A strict-correlation bound on the ground state of four electrons hopping on 7 sites of a body-centred cubic lattice

A finite lattice model has four spin-polarized electrons, at most one per site. With coordinates in units of 1/√3, the sites are A (3,2,0), B (2,1,1), C (2,3,1), D (4,3,1), E (1,2,2), F (0,1,3), G (1,0,4). The Coulomb pair energy 120/r is rounded to w = 120, 104, 73, 63, 60, 48, 42, 40 at squared distances r² = 1, 4/3, 8/3, 11/3, 4, 19/3, 8, 9. With n_i counting the particles on site i, the Hamiltonian is Ĥ = T + W, where W is the total repulsion and T hops with amplitude −t = −5 along the bonds AB, AC, AD, BE, CE, EF, FG. E₀ is its lowest eigenvalue.

Bounds are rounded outwards (lower ones down, upper ones up). Gaps come from the printed numbers.

The pair energies are
    B   C   D   E   F   G
A 120 120 120  73  48  42
B     104  73 120  73  63
C         104 120  60  48
D              63  42  40
E                 120  73
F                     120

Upper bounds. Without hopping, a best configuration (list of occupied sites) is ADEG, with repulsion 120 + 73 + 42 + 63 + 40 + 73 = 411, so E₀ ≤ 411. A trial vector from diagonalizing 35 states gives E₀ ≤ 401.39, with ⟨n⟩ = A 0.64, B 0.24, C 0.12, D 1.00, E 0.31, F 0.70, G 1.00 (rounding makes them total 4.01). Gaps are relative to the 9.61 that hopping gains.

Lower bounds. For any potential u, Ĥ = (T + Σ u_i n_i) + (W − Σ u_i n_i). The first part describes free fermions, and is at least the sum of its lowest filled levels, which are rounded down here. The second is classical, and is at least its minimum over the 35 configurations.
1. Take u = 0. The filled levels sum to −11.32 − 6.40 − 2.45 + 0.00 = −20.17. The classical minimum is 411, at ADEG (tied with BDFG). So E₀ ≥ 390.83 (gap 110%).
2. Take the mean field of the trial occupations, Σ_{j≠i} w_ij ⟨n_j⟩, rounded and shifted: u = (67, 120, 139, 2, 116, 61, 0). The filled levels sum to −0.41 + 1.61 + 60.94 + 66.56 = 128.70. The classical minimum is 456 − 322 = 134, at BCDF. So E₀ ≥ 262.70 (gap 1443%).
3. Maximize over u, which is Kohn–Sham theory with the strictly correlated functional, and round: u = (42, 42, 45, 18, 43, 43, 0). The filled levels sum to −0.59 + 16.91 + 32.62 + 39.98 = 88.92. The classical minimum is 438 − 130 = 308, at ACFG (tied with ADEG, BCDF, BDFG and CDFG). So E₀ ≥ 396.92 (gap 47%).

Before u is rounded, mixtures of the free ground states and of the classical minima share one density, A 0.53, B 0.33, C 0.17, D 0.99, E 0.51, F 0.49, G 0.99 (uncertified; rounding makes them total 4.01). The determinant of the filled levels is itself a trial state, with energy at most 408.8. The gap of 4.47 has two sources: the trial vector lies 2.76 above step 3's sum of levels and 1.71 above its classical minimum. Eight of the vector's likeliest configurations are
configuration | repulsion W | Σu | W − Σu above its minimum | probability
ADFG | 120 + 48 + 42 + 42 + 40 + 120 = 412 | 103 | 1 | 0.372
ADEG | 120 + 73 + 42 + 63 + 40 + 73 = 411 | 103 | 0 | 0.264
BDFG | 73 + 73 + 63 + 42 + 40 + 120 = 411 | 103 | 0 | 0.210
CDFG | 104 + 60 + 48 + 42 + 40 + 120 = 414 | 106 | 0 | 0.105
BDEG | 73 + 120 + 63 + 63 + 40 + 73 = 432 | 103 | 21 | 0.027
CDEG | 104 + 120 + 48 + 63 + 40 + 73 = 448 | 106 | 34 | 0.0081
DEFG | 63 + 42 + 40 + 120 + 73 + 120 = 458 | 104 | 46 | 0.0049
ACFG | 120 + 48 + 42 + 60 + 48 + 120 = 438 | 130 | 0 | 0.0022

Changing the hopping, with u optimized anew and each gap relative to that hopping's gain:
t | E₀ ≥, with u = 0 | E₀ ≥, best u | E₀ ≤ | gap
2 | 402.9 | 405.75 | 407.96 | 73%
5 | 390.8 | 396.92 | 401.39 | 47%
8 | 378.7 | 387.72 | 393.88 | 36%
20 | 330.3 | 348.89 | 359.13 | 20%
80 | 88.4 | 136.20 | 156.98 | 8.2%
200 | −395.3 | −339.88 | −319.82 | 2.7%